The first gap of a non-separable two-dimensional optical lattice, without searching the zone

An atom in the infinite continuum has H = −(∂x² + 1.5∂y²) + V, of period 2π in each coordinate, with

V = −2 C₁ − 2.5 C₂ + C₃ + 0.8 C₄
C₁ = cos x
C₂ = cos y
C₃ = cos 2x
C₄ = cos 2x cos 2y

All quantities are dimensionless, and Eₙ(k) is the nth Bloch level. Bound Δ = min E₂(k) − max E₁(k).

Bounds are rounded outwards (lower ones down, upper ones up). Percentages and bounds on Δ come from the printed numbers.

First compare with separable potentials. For factors in [−1, 1], a product falls short of 1 by at most the sum of their shortfalls, and is at most the mean of their squares. Both bounds are exact at the origin:

−1 + cos 2x + cos 2y ≤ C₄ ≤ 1/2 + (1/4) cos 4x + (1/4) cos 4y
V ≥ V₋ = −0.8 − 2 cos x + 1.8 cos 2x − 2.5 cos y + 0.8 cos 2y
V ≤ V₊ = 0.4 − 2 cos x + cos 2x + 0.2 cos 4x − 2.5 cos y + 0.2 cos 4y

Their bands are sums of one-dimensional bands, whose edges are periodic or antiperiodic levels. Leaving out the constants:

axis | V₋: band 1 starts above | V₋: band 2 starts above | V₊: band 1 ends below
x | −0.884 | −0.243 | −0.853
y | −1.063 | 0.619 | −1.224

So E₁ ≤ 0.4 − 0.853 − 1.224 = −1.677 and, exciting along x, E₂ ≥ −0.8 − 0.243 − 1.063 = −2.106. These bounds overlap, so they don't decide whether there is a gap.

Next put walls at x, y = ±π. Every Bloch state is allowed by free (Neumann) walls, and every state within hard (Dirichlet) walls obeys any Bloch condition. So at all k, E₂ is at least the second free level N₂, and E₁ at most the first hard level D₁. The box's states separate by parity. Term by term V ≥ −(2×1 + 2.5×1 + 1×1 + 0.8×1) = −6.3, and subdividing the cell proves V ≥ v = −4.58.

The factor cosⁿ(x/2) vanishes on the walls, and has ⟨−∂x²⟩ = n²/(8n − 4) and ⟨cos hx⟩ = n!²/[(n − h)!(n + h)!]. The product with n = 2 and 3 has kinetic energy 1/3 + 27/40, and ⟨C₁⟩ = 2/3, ⟨C₂⟩ = 3/4, ⟨C₃⟩ = 1/6 and ⟨C₄⟩ = 1/20. So D₁ ≤ −1.993.

N₂ is the least of the second all-even free level and the other parities' lowest ones.

In large bases of sines and cosines, Ritz's method and a Schur complement, with V ≥ −4.58 on the omitted functions, give:

walls | first function | its energy | lowest level | second level
free | 1 | 0 | [−2.102, −2.101] | [0.425, 0.426]
free | sin(y/2) | 1.625 | [0.027, 0.028] | –
free | sin(x/2) | 1.25 | [−1.20643, −1.20642] | –
free | sin(x/2) sin(y/2) | 2.875 | [1.208, 1.209] | –
hard | cos(x/2) cos(y/2) | −1.625 | [−2.07413, −2.07412] | –

So N₂ ≥ −1.20643, from the sin(x/2) level, D₁ ≤ −2.07412, and Δ ≥ 0.86769. Conversely, E₂ ≤ −1.20642 at k = (1/2, 0) and E₁ ≥ −2.07413 at (1/2, 1/2), so Δ ≤ 0.86771. Reflected in the walls, a box's states are Bloch states, and here the walls lose nothing within the precision. Smaller bases, with at least one function for each level, fall short of that upper bound on Δ as follows.

kinetic energy up to | free functions | N₂ ≥ | D₁ ≤ | Δ ≥ | relative shortfall | time
1 | 5 | −3.76 | −1.62 | −2.14 | 347% | 24 ms
2.5 | 10 | −2.62 | −1.62 | −1.00 | 215% | 49 ms
5 | 17 | −1.35 | −2.02 | 0.67 | 23% | 25 ms
10 | 33 | −1.212 | −2.066 | 0.854 | 1.6% | 31 ms
20 | 60 | −1.20653 | −2.07353 | 0.86700 | 0.082% | 43 ms
40 | 117 | −1.20643 | −2.07412 | 0.86769 | 0.0023% | 44 ms

Moving one pair of walls to 0 and 2π gives N₂ ≥ −2.089 and D₁ ≤ −1.195 for x; N₂ ≥ −2.088 and D₁ ≤ 0.038 for y. Each of these fails to separate the bands.